# Decoupling the two spins with squares of Cholesky vectors: one C–C σ bond and one C–O σ bond of 2-azetidinone

2-azetidinone (C₃H₅NO, SMILES O=C1CCN1, with its heavy atoms numbered from the left). Bond lengths in Å: O–C2 1.20; C2–C3 1.53. We keep 4 electrons in 4 localized RHF/6-31G orbitals, and freeze the other 34. Filled in the mean field: 1 = σ(C2–C3), 2 = σ(O–C2). Empty: 3 = σ*(O–C2), 4 = σ*(C2–C3). The exchange integrals (pq|pq) listed below are rounded up, to keep the repulsion positive.

H = Σ h_pq E_pq + ½ Σ (pq|rs) (E_pq E_rs − δ_qr E_ps), where E_pq = a†_p↑ a_q↑ + a†_p↓ a_q↓. It is defined by these rounded integrals, in units of 5 millihartree, with h_pq = h_qp and (pq|rs) = (qp|rs) = (rs|pq). Any others are zero.
h11 = −450, h22 = −589, h33 = −263, h44 = −269, h12 = −18, h13 = 7, h14 = −48, h23 = 9, h24 = −1, h34 = 18
(11|11) = 138, (11|22) = 80, (11|33) = 84, (11|44) = 125, (22|22) = 180, (22|33) = 155, (22|44) = 85, (33|33) = 144, (33|44) = 88, (44|44) = 122
(12|12) = 3, (13|13) = 5, (14|14) = 31, (23|23) = 36, (24|24) = 3, (34|34) = 6
(11|12) = 2, (11|13) = 4, (11|14) = 5, (11|23) = −15, (11|24) = 4, (11|34) = −1, (22|12) = −1, (22|13) = −7, (22|14) = 22, (22|23) = 18, (22|24) = −5, (33|12) = −1, (33|13) = −4, (33|14) = 23, (33|23) = 12, (33|24) = −4, (33|34) = 1, (44|12) = 1, (44|13) = 3, (44|14) = 3, (44|23) = −13, (44|24) = 3
(12|13) = −2, (12|14) = 2, (12|23) = −3, (12|24) = 2, (12|34) = −2, (13|14) = −1, (13|23) = −3, (13|24) = −2, (13|34) = 4, (14|23) = −7, (14|24) = −1, (14|34) = 2, (23|24) = −1, (23|34) = −2, (24|34) = −3

Proved bounds are rounded outwards, and the gaps between them come from the printed numbers. Means, estimates and other approximate numbers below are rounded one at a time, so a list of them can miss its exact total in the last digit, and one that shows as zero may just be small. The bounds and gains that are used to compare choices come from unrounded coefficients, so a proof with rounded ones can differ from them. Choices that are combined are tuned again together, so their gains do not simply add.

The aim is to bound the lowest energy E of 4 electrons from below. Every level has a state with two electrons of each spin. One spin then has 6 states, against 36 for both together. So the plan is to pay for the repulsion between opposite spins with squares, and to solve what is left for each spin exactly.

## A trial state

H is small enough to diagonalize numerically, so we use the ground state and its energy to choose a short trial state, allowing up to seven configurations and 26 determinants in all. For an upper bound, mix these configurations, where |↑↓20⟩ means a†_1↑ a†_2↓ a†_3↑ a†_3↓ acting on the vacuum, and so on:
φ1 = |2200⟩
φ2 = |0202⟩
φ3 = |2020⟩
φ4 = |↑↑↓↓⟩ − 2|↑↓↑↓⟩ + |↑↓↓↑⟩ + |↓↑↑↓⟩ − 2|↓↑↓↑⟩ + |↓↓↑↑⟩
φ5 = |↑↓20⟩ − |↓↑20⟩
The determinant |2200⟩ has the energy −2·450 − 2·589 + 138 + 180 + 4·80 − 2·3 = −1446. By the Slater–Condon rules, the lower triangle of ⟨φi|H + 1446|φj⟩ is
φ1: 0
φ2: 31, 366
φ3: 36, 0, 628
φ4: −42, −30, −30, 6264
φ5: 6, 0, −30, −114, 1090
Take ψ = 200 φ1 − 17 φ2 − 11 φ3 + φ4 − φ5. Then ⟨ψ|H + 1446|ψ⟩ = −198036 and ⟨ψ|ψ⟩ = 40424, so E ≤ −1446 − 198036/40424 ≤ −1450.89.

## The repulsion between the spins

For one spin, let δn1 be the occupation of orbital 1 less its value in φ1, let T12 = a†_1 a_2 + a†_2 a_1, and so on, and let X_pq be δn_p for p = q and T_pq for p < q. Then
H = −478 + H↑ + H↓ + C, with C = Σ (pq|rs) X_pq↑ X_rs↓.
Here H↑ has all the terms that act only on up electrons, along with the mean field of the down electrons in φ1, and likewise H↓. Eliminate δn4, since the δn add up to zero, and factorize C by Cholesky's method, each time taking the largest remaining diagonal element among the T that excite φ1. With the vectors rounded, and their weights lowered to keep the rest positive,
C = 35.6 L1↑ L1↓ + 29.5 L2↑ L2↓ + 4.6 L3↑ L3↓ + 1.9 L4↑ L4↓ + C′
L1 = T23 − 0.06 δn1 + 0.86 δn2 + 0.69 δn3 − 0.08 T12 − 0.08 T13 − 0.19 T14 − 0.03 T24 − 0.06 T34
L2 = T14 + 0.05 δn1 + 0.84 δn2 + 0.83 δn3 + 0.05 T12 − 0.05 T13 − 0.01 T23 − 0.04 T24 + 0.05 T34
L3 = T13 + 0.19 δn1 − 1.34 δn2 − 0.81 δn3 − 0.46 T12 − 0.01 T14 − 0.04 T23 − 0.46 T24 + 0.83 T34
L4 = T24 + 0.72 δn1 − 4.58 δn2 − 3.59 δn3 + 0.51 T12 − 0.01 T13 − 0.02 T14 − 0.01 T23 − 0.64 T34
Exact elimination shows that the matrix of C′ is positive too, so C′ is a sum of more such terms.

## The plain squares

The square (L↑ + L↓)² shows that L↑ L↓ ≥ −½ L↑² − ½ L↓². Using this for every term cancels the repulsion within each spin too, and leaves each spin the one-electron operator
F = −521.5 − 102.5 δn1 − 180 δn2 + 119.5 δn3 + 70 δn4 − 14.5 T12 + 1.5 T13 − T14 + 2.5 T23 − 2 T24 + 16.5 T34
Its lowest eigenvalue, rounded down and checked in exact arithmetic, gives Onsager's bound, E ≥ −478 − 2·521.56 = −1521.12, which is about 70.23 below the upper bound. In φ1, each T_ia from a filled to an empty orbital has ⟨T_ia²⟩ = 1, so these squares have the mean Σ (ia|ia) = 5 + 31 + 36 + 3 = 75.

## Squares that nearly vanish

Let A be the anti-Hermitian partner of L, with a†_i a_a − a†_a a_i in place of each such T_ia, and no other terms. Then L + A annihilates φ1. For any w > 0 and any y,
w |L↑ + y A↑ + L↓/4w|² = ½ L↑ L↓ + w |L↑ + y A↑|² + L↓²/16w,
where |B|² = B†B, and the same square with the spins exchanged pays for the other half. The plain square has w = ¼ and y = 0. With y near 1, a larger w lowers φ1 less, but lowers the state that L excites more. Suppose that L has the weight K, and that the state excited by its first T lies Δ above φ1 in F. If nothing else mattered, the best values would be w = √(Δ² + K²)/4K and y = Δ/√(Δ² + K²), and would raise the bound by K + Δ − √(Δ² + K²).

That estimate takes each vector alone, and ignores all other states and terms. The last column is what each really adds to those above it, with every w and y tuned (computed, not proved).

| vector | K | Δ | estimated w | estimated gain | computed gain |
| --- | --- | --- | --- | --- | --- |
| L1 | 35.6 | 299.5 | 2.1 | 33.49 | 34.39 |
| L2 | 29.5 | 172.5 | 1.5 | 27.00 | 25.05 |
| L3 | 4.6 | 222 | 12.1 | 4.55 | 5.96 |
| L4 | 1.9 | 250 | 32.9 | 1.89 | 1.76 |

Treat L1, L2, L3 and L4, and keep the plain squares for the rest. Each spin is then left with the matrix F − Σ K (w |L + y A|² + L²/16w − ½ L²). Rounding can spoil the best w and y, so for a proof we tune them three times, with different safety margins, and keep the best rounded set.
Tuning gives (w, y) = (1.6, 0.96) for L1, (w, y) = (1.13, 0.97) for L2, (w, y) = (2.3, 1.09) for L3 and (w, y) = (1.3, 0.97) for L4. With one spin's occupations written in a row, the diagonal elements of its matrix are then about
1100: −487.9, 1010: −425.1, 0110: −426.4, 1001: −390.0, 0101: −466.7, 0011: −441.3
Its lowest eigenvector has a weight of about 0.95 on the mean field, and its lowest eigenvalue is at least −488.01. So E ≥ −478 − 2·488.01 = −1454.02.

The lower bound is at most 3.13 below the upper bound. Evaluating each nonnegative part in ψ shows where that slack lies.

| part | slack |
| --- | --- |
| the squares for L1 | 0.44 |
| the squares for L2 | 0.27 |
| the squares for L3 | 0.62 |
| the squares for L4 | 0.26 |
| the plain squares for the rest of C | 0.89 |
| each spin's matrix, above its lowest eigenvalue | 0.65 |

We also tried measuring each X in the squares from a new centre, found by a numerical search. A proof with the new centres raises the bound by only about 0.10, so keep the simpler one.

## Result

So −1454.02 ≤ E ≤ −1450.89 is proved for this Hamiltonian. The window is 3.13 wide (about 16 millihartree), against the 4.89 by which the upper bound lies below the mean-field determinant. Diagonalizing in floating point gives E ≈ −1451.04, which isn't part of the proof.

# The same method for one C–C σ bond and one C–O σ bond of 2-azetidinone with its O–C2 bond stretched to 1.65 Å

2-azetidinone (C₃H₅NO, SMILES O=C1CCN1, with its heavy atoms numbered from the left), with its O–C2 bond stretched from 1.20 to 1.65 Å. Bond lengths in Å: C2–C3 1.53. We keep 4 electrons in 4 localized RHF/6-31G orbitals, and freeze the other 34. Filled in the mean field: 1 = σ(C2–C3), 2 = σ(O–C2). Empty: 3 = σ*(O–C2), 4 = σ*(C2–C3). The exchange integrals (pq|pq) listed below are rounded up, to keep the repulsion positive.

H = Σ h_pq E_pq + ½ Σ (pq|rs) (E_pq E_rs − δ_qr E_ps), where E_pq = a†_p↑ a_q↑ + a†_p↓ a_q↓. It is defined by these rounded integrals, in millihartree, with h_pq = h_qp and (pq|rs) = (qp|rs) = (rs|pq). Any others are zero.
h11 = −2217, h22 = −2066, h33 = −1330, h44 = −1305, h12 = −110, h13 = 5, h14 = −208, h23 = 210, h24 = −33, h34 = 42
(11|11) = 686, (11|22) = 382, (11|33) = 342, (11|44) = 622, (22|22) = 644, (22|33) = 605, (22|44) = 391, (33|33) = 667, (33|44) = 351, (44|44) = 612
(12|12) = 15, (13|13) = 16, (14|14) = 155, (23|23) = 178, (24|24) = 22, (34|34) = 17
(11|12) = 19, (11|13) = 28, (11|14) = 19, (11|23) = −96, (11|24) = 35, (11|34) = −8, (22|12) = 5, (22|13) = −26, (22|14) = 101, (22|23) = −26, (22|24) = −20, (22|34) = 18, (33|12) = −7, (33|13) = −33, (33|14) = 84, (33|23) = 80, (33|24) = −19, (33|34) = 14, (44|12) = 12, (44|13) = 26, (44|14) = 6, (44|23) = −99, (44|24) = 24, (44|34) = −2
(12|13) = −8, (12|14) = 17, (12|23) = −19, (12|24) = 14, (12|34) = −10, (13|14) = −10, (13|23) = −18, (13|24) = −6, (13|34) = 8, (14|23) = −41, (14|24) = −6, (14|34) = 18, (23|34) = −11, (24|34) = −16

The aim is to bound the lowest energy E of 4 electrons from below. Every level has a state with two electrons of each spin. One spin then has 6 states, against 36 for both together.

## A trial state

H is small enough to diagonalize numerically, so we use the ground state and its energy to choose a short trial state, allowing up to seven configurations and 26 determinants in all. For an upper bound, mix these configurations, where |↑↓20⟩ means a†_1↑ a†_2↓ a†_3↑ a†_3↓ acting on the vacuum, and so on:
φ1 = |2200⟩
φ2 = |2020⟩
φ3 = |0202⟩
φ4 = |↑↑↓↓⟩ − |↑↓↑↓⟩ − |↓↑↓↑⟩ + |↓↓↑↑⟩
φ5 = |↑↓20⟩ − |↓↑20⟩
φ6 = |2↑↓0⟩ − |2↓↑0⟩
φ7 = |0022⟩
The determinant |2200⟩ has the energy −2·2217 − 2·2066 + 686 + 644 + 4·382 − 2·15 = −5738. By the Slater–Condon rules, the lower triangle of ⟨φi|H + 5738|φj⟩ is
φ1: 0
φ2: 178, 1333
φ3: 155, 0, 1772
φ4: −152, −144, −144, 7244
φ5: 36, −174, 0, −112, 3118
φ6: 0, 212, 0, −60, −24, 1588
φ7: 0, 155, 178, −152, −12, 0, 3117
Take ψ = 200 φ1 − 27 φ2 − 17 φ3 + 3 φ4 − 4 φ5 + 3 φ6 + 2 φ7. Then ⟨ψ|H + 5738|ψ⟩ = −1652895 and ⟨ψ|ψ⟩ = 41108, so E ≤ −5738 − 1652895/41108 ≤ −5778.2.

## The repulsion between the spins

For one spin, let δn1 be the occupation of orbital 1 less its value in φ1, let T12 = a†_1 a_2 + a†_2 a_1, and so on, and let X_pq be δn_p for p = q and T_pq for p < q. Then
H = −2094 + H↑ + H↓ + C, with C = Σ (pq|rs) X_pq↑ X_rs↓.
Eliminate δn4, since the δn add up to zero, and factorize C by Cholesky's method, each time taking the largest remaining diagonal element among the T that excite φ1. With the vectors rounded, and their weights lowered to keep the rest positive,
C = 176 L1↑ L1↓ + 143 L2↑ L2↓ + 21 L3↑ L3↓ + 10 L4↑ L4↓ + C′
L1 = T23 + 0.02 δn1 + 0.41 δn2 + 1.01 δn3 − 0.11 T12 − 0.1 T13 − 0.23 T14 − 0.06 T34
L2 = T14 + 0.09 δn1 + 0.77 δn2 + 0.82 δn3 + 0.09 T12 − 0.1 T13 − 0.04 T24 + 0.11 T34
L3 = T24 + 0.53 δn1 − 1.82 δn2 − 1.76 δn3 + 0.67 T12 − 0.3 T13 − 0.01 T14 − 0.71 T34
L4 = T13 + 0.64 δn1 − 4.14 δn2 − 3.72 δn3 − 0.41 T12 + 0.02 T14 − 0.04 T23 − 0.02 T24 + 0.37 T34
Exact elimination shows that the matrix of C′ is positive too, so C′ is a sum of more such terms.

## The plain squares

The square (L↑ + L↓)² shows that L↑ L↓ ≥ −½ L↑² − ½ L↓². Using this for every term cancels the repulsion within each spin too, and leaves each spin the one-electron operator
F = −2007.5 − 517 δn1 − 443.5 δn2 + 125 δn3 + 318 δn4 − 62 T12 + 12 T13 + 8.5 T14 − 49 T23 − 8 T24 + 61 T34
Its lowest eigenvalue, rounded down and checked in exact arithmetic, gives Onsager's bound, E ≥ −2094 − 2·2012.3 = −6118.6, which is about 340.4 below the upper bound. In φ1, each T_ia from a filled to an empty orbital has ⟨T_ia²⟩ = 1, so these squares have the mean Σ (ia|ia) = 16 + 155 + 178 + 22 = 371.

## Squares that nearly vanish

The last column is what each really adds to those above it, with every w and y tuned (computed, not proved).

| vector | K | Δ | estimated w | estimated gain | computed gain |
| --- | --- | --- | --- | --- | --- |
| L1 | 176 | 568.5 | 0.8 | 149.4 | 155.4 |
| L2 | 143 | 835 | 1.5 | 130.8 | 120.8 |
| L3 | 21 | 761.5 | 9.1 | 20.7 | 15.3 |
| L4 | 10 | 642 | 16.1 | 9.9 | 13.8 |

Treat L1, L2, L3 and L4, and keep the plain squares for the rest.
Tuning gives (w, y) = (0.63, 0.93) for L1, (w, y) = (1.1, 0.98) for L2, (w, y) = (0.89, 0.94) for L3 and (w, y) = (0.96, 1.19) for L4. With one spin's occupations written in a row, the diagonal elements of its matrix are then about
1100: −1855, 1010: −1744, 0110: −1666, 1001: −1500, 0101: −1693, 0011: −1652
Its lowest eigenvector has a weight of about 0.96 on the mean field, and its lowest eigenvalue is at least −1859.7. So E ≥ −2094 − 2·1859.7 = −5813.4.

The lower bound is at most 35.2 below the upper bound.

| part | slack |
| --- | --- |
| the squares for L1 | 6.7 |
| the squares for L2 | 2.4 |
| the squares for L3 | 4.1 |
| the squares for L4 | 2.6 |
| the plain squares for the rest of C | 7.4 |
| each spin's matrix, above its lowest eigenvalue | 12.1 |
| rounding of the total and of the rows above | −0.1 |

## Recentring

Each spin can now move away from the mean field without paying for the repulsion between the two spins' displacements. To make it pay, measure each X from a new centre x. Then
C = Σ (pq|rs) [(X↑ − x)_pq (X↓ − x)_rs + x_pq (X↑ + X↓ − x)_rs].
Treat the first term as before, with the same A, and give each spin its own linear term and half of the constant. The best centres are the means of the X in the lowest state, or mixture of states, that results.

In the present eigenvector, the largest means are about −0.05 for T13, 0.33 for T23 and −0.05 for T24. A numerical search leads to the centres −0.01 for δn1, −0.03 for δn2, 0.03 for δn3, 0.01 for δn4, 0.01 for T12, −0.01 for T13, 0.01 for T14, 0.02 for T23, −0.02 for T24 and −0.01 for T34.
Tuning gives (w, y) = (0.75, 0.89) for L1, (w, y) = (1.11, 0.98) for L2, (w, y) = (0.99, 1.06) for L3 and (w, y) = (0.75, 1.02) for L4. With one spin's occupations written in a row, the diagonal elements of its matrix are then about
1100: −1853, 1010: −1795, 0110: −1622, 1001: −1509, 0101: −1701, 0011: −1715
Its lowest eigenvector has a weight of about 0.97 on the mean field, and its lowest eigenvalue is at least −1855. So E ≥ −2094 − 2·1855 = −5804.

The lower bound is at most 25.8 below the upper bound.

| part | slack |
| --- | --- |
| the squares for L1 | 4.9 |
| the squares for L2 | 2.4 |
| the squares for L3 | 3.8 |
| the squares for L4 | 2.2 |
| the plain squares for the rest of C | 7.3 |
| each spin's matrix, above its lowest eigenvalue | 5.2 |

## Result

So −5804.0 ≤ E ≤ −5778.2 is proved for this Hamiltonian. The window is 25.8 millihartree wide, against the 40.2 by which the upper bound lies below the mean-field determinant. Diagonalizing in floating point gives E ≈ −5779.2, which isn't part of the proof.

# The same method for 4 electrons in 4 orbitals of 2-azetidinone with its O–C2 bond stretched to 2.90 Å

2-azetidinone (C₃H₅NO, SMILES O=C1CCN1, with its heavy atoms numbered from the left), with its O–C2 bond stretched from 1.20 to 2.90 Å. Bond lengths in Å: C2–C3 1.53. We keep 4 electrons in 4 localized RHF/6-31G orbitals, and freeze the other 34. Filled in the mean field: 1 = σ(C2–C3), 2 = sp(C2). Empty: 3 = p(O), 4 = σ*(C2–C3). The exchange integrals (pq|pq) listed below are rounded up, to keep the repulsion positive.

H = Σ h_pq E_pq + ½ Σ (pq|rs) (E_pq E_rs − δ_qr E_ps), where E_pq = a†_p↑ a_q↑ + a†_p↓ a_q↓. It is defined by these rounded integrals, in millihartree, with h_pq = h_qp and (pq|rs) = (qp|rs) = (rs|pq). Any others are zero.
h11 = −2209, h22 = −1869, h33 = −719, h44 = −1332, h12 = −135, h13 = 29, h14 = −213, h23 = −160, h24 = −55, h34 = −9
(11|11) = 682, (11|22) = 409, (11|33) = 167, (11|44) = 619, (22|22) = 637, (22|33) = 252, (22|44) = 436, (33|33) = 776, (33|44) = 172, (44|44) = 611
(12|12) = 18, (13|13) = 3, (14|14) = 155, (23|23) = 26, (24|24) = 35, (34|34) = 2
(11|12) = 14, (11|13) = −19, (11|14) = 4, (11|23) = 46, (11|24) = 48, (11|34) = 4, (22|12) = 14, (22|13) = −4, (22|14) = 114, (22|23) = 71, (22|24) = −22, (22|34) = −8, (33|12) = −2, (33|13) = 22, (33|14) = 23, (33|23) = −75, (33|24) = −11, (33|34) = −6, (44|12) = 8, (44|13) = −17, (44|14) = 12, (44|23) = 51, (44|24) = 33, (44|34) = 2
(12|13) = 3, (12|14) = 19, (12|23) = 3, (12|24) = 19, (12|34) = 3, (13|14) = 3, (13|23) = −4, (13|24) = 1, (14|23) = 18, (14|24) = −10, (14|34) = −8, (23|24) = −2, (23|34) = −1, (24|34) = 7

The aim is to bound the lowest energy E of 4 electrons from below. Every level has a state with two electrons of each spin. One spin then has 6 states, against 36 for both together.

## A trial state

H is small enough to diagonalize numerically, so we use the ground state and its energy to choose a short trial state, allowing up to seven configurations and 26 determinants in all. For an upper bound, mix these configurations, where |↑↓02⟩ means a†_1↑ a†_2↓ a†_4↑ a†_4↓ acting on the vacuum, and so on:
φ1 = |2200⟩
φ2 = |0202⟩
φ3 = |↑↑↓↓⟩ − |↑↓↑↓⟩ − |↓↑↓↑⟩ + |↓↓↑↑⟩
φ4 = |2002⟩
φ5 = |↑↓02⟩ − |↓↑02⟩
The determinant |2200⟩ has the energy −2·2209 − 2·1869 + 682 + 637 + 4·409 − 2·18 = −5237. By the Slater–Condon rules, the lower triangle of ⟨φi|H + 5237|φj⟩ is
φ1: 0
φ2: 155, 1757
φ3: 70, 66, 5260
φ4: 35, 18, −8, 1614
φ5: 20, −190, 38, −190, 2906
Take ψ = 100 φ1 − 9 φ2 − φ3 − 2 φ4 − φ5. Then ⟨ψ|H + 5237|ψ⟩ = −156361 and ⟨ψ|ψ⟩ = 10091, so E ≤ −5237 − 156361/10091 ≤ −5252.4.

## The repulsion between the spins

For one spin, let δn1 be the occupation of orbital 1 less its value in φ1, let T12 = a†_1 a_2 + a†_2 a_1, and so on, and let X_pq be δn_p for p = q and T_pq for p < q. Then
H = −2137 + H↑ + H↓ + C, with C = Σ (pq|rs) X_pq↑ X_rs↓.
Eliminate δn4, since the δn add up to zero, and factorize C by Cholesky's method, each time taking the largest remaining diagonal element among the T that excite φ1. With the vectors rounded, and their weights lowered to keep the rest positive,
C = 152 L1↑ L1↓ + 34 L2↑ L2↓ + 23 L3↑ L3↓ + 2 L4↑ L4↓ + C′
L1 = T14 − 0.05 δn1 + 0.66 δn2 + 0.07 δn3 + 0.12 T12 + 0.02 T13 + 0.12 T23 − 0.06 T24 − 0.05 T34
L2 = T24 + 0.42 δn1 − 1.42 δn2 − 1.26 δn3 + 0.58 T12 + 0.03 T13 − 0.03 T14 − 0.03 T23 + 0.19 T34
L3 = T23 − 0.15 δn1 + 0.27 δn2 − 5.41 δn3 + 0.06 T12 − 0.18 T13 − 0.01 T14
L4 = T13 − 1.34 δn1 + 6.27 δn2 + 8.17 δn3 + 1.06 T12 − 0.02 T14 − 0.09 T23 + 0.08 T24 − 0.02 T34
Exact elimination shows that the matrix of C′ is positive too, so C′ is a sum of more such terms.

## The plain squares

The square (L↑ + L↓)² shows that L↑ L↓ ≥ −½ L↑² − ½ L↓². Using this for every term cancels the repulsion within each spin too, and leaves each spin the one-electron operator
F = −1659.5 − 456 δn1 − 135 δn2 − 284.5 δn3 + 376.5 δn4 − 86 T12 − 16 T13 + 5.5 T14 + 71 T23 − 17.5 T24 − 15.5 T34
Its lowest eigenvalue, rounded down and checked in exact arithmetic, gives Onsager's bound, E ≥ −2137 − 2·1857.5 = −5852, which is about 599.6 below the upper bound. In φ1, each T_ia from a filled to an empty orbital has ⟨T_ia²⟩ = 1, so these squares have the mean Σ (ia|ia) = 3 + 155 + 26 + 35 = 219.

## Squares that nearly vanish

The last column is what each really adds to those above it, with every w and y tuned (computed, not proved).

| vector | K | Δ | estimated w | estimated gain | computed gain |
| --- | --- | --- | --- | --- | --- |
| L1 | 152 | 832.5 | 1.4 | 138.2 | 90.6 |
| L2 | 34 | 511.5 | 3.8 | 32.9 | 1.3 |
| L3 | 23 | −149.5 | no room | no room | 4.5 |
| L4 | 2 | 171.5 | 21.4 | 2.0 | 4.0 |

Treat L1, and keep the plain squares for the rest.
Tuning gives (w, y) = (0.45, 0.98) for L1. With one spin's occupations written in a row, the diagonal elements of its matrix are then about
1100: −1604, 1010: −1762, 0110: −1488, 1001: −1155, 0101: −1040, 0011: −1198
Its lowest eigenvector has a weight of about 0.10 on the mean field, and its lowest eigenvalue is at least −1812.2. So E ≥ −2137 − 2·1812.2 = −5761.4.

The lower bound is at most 509.0 below the upper bound.

| part | slack |
| --- | --- |
| the squares for L1 | 19.5 |
| the plain squares for the rest of C | 63.5 |
| each spin's matrix, above its lowest eigenvalue | 425.9 |
| rounding of the total and of the rows above | 0.1 |

## Recentring

Each spin can now move away from the mean field without paying for the repulsion between the two spins' displacements. To make it pay, measure each X from a new centre x.

In the present eigenvector, the largest means are about −0.83 for δn2, 0.90 for δn3 and −0.58 for T23. With every vector treated, and the centres tuned to suit, going back to the plain square would lose about 27.8 for L2, 39.0 for L3 and 1.1 for L4 (computed, not proved). So treat L2 and L3 too. For that choice, a numerical search leads to the centres −0.02 for δn1, −0.13 for δn2, 0.14 for δn3, 0.01 for δn4, 0.08 for T12, 0.03 for T13, 0.03 for T14, −0.03 for T23, −0.03 for T24 and −0.01 for T34.
Tuning gives (w, y) = (0.78, 0.96) for L1, (w, y) = (1.22, 0.94) for L2 and (w, y) = (0.27, 0.77) for L3. With one spin's occupations written in a row, the diagonal elements of its matrix are then about
1100: −1592, 1010: −1558, 0110: −1344, 1001: −1377, 0101: −1249, 0011: −1315
Its lowest eigenvector has a weight of about 0.99 on the mean field, and its lowest eigenvalue is at least −1593. So E ≥ −2137 − 2·1593 = −5323.

The lower bound is at most 70.6 below the upper bound.

| part | slack |
| --- | --- |
| the squares for L1 | 5.5 |
| the squares for L2 | 3.3 |
| the squares for L3 | 42.9 |
| the plain squares for the rest of C | 11.5 |
| each spin's matrix, above its lowest eigenvalue | 7.4 |

## Result

So −5323.0 ≤ E ≤ −5252.4 is proved for this Hamiltonian. The window is 70.6 millihartree wide, against the 15.4 by which the upper bound lies below the mean-field determinant. Diagonalizing in floating point gives E ≈ −5253.3, which isn't part of the proof.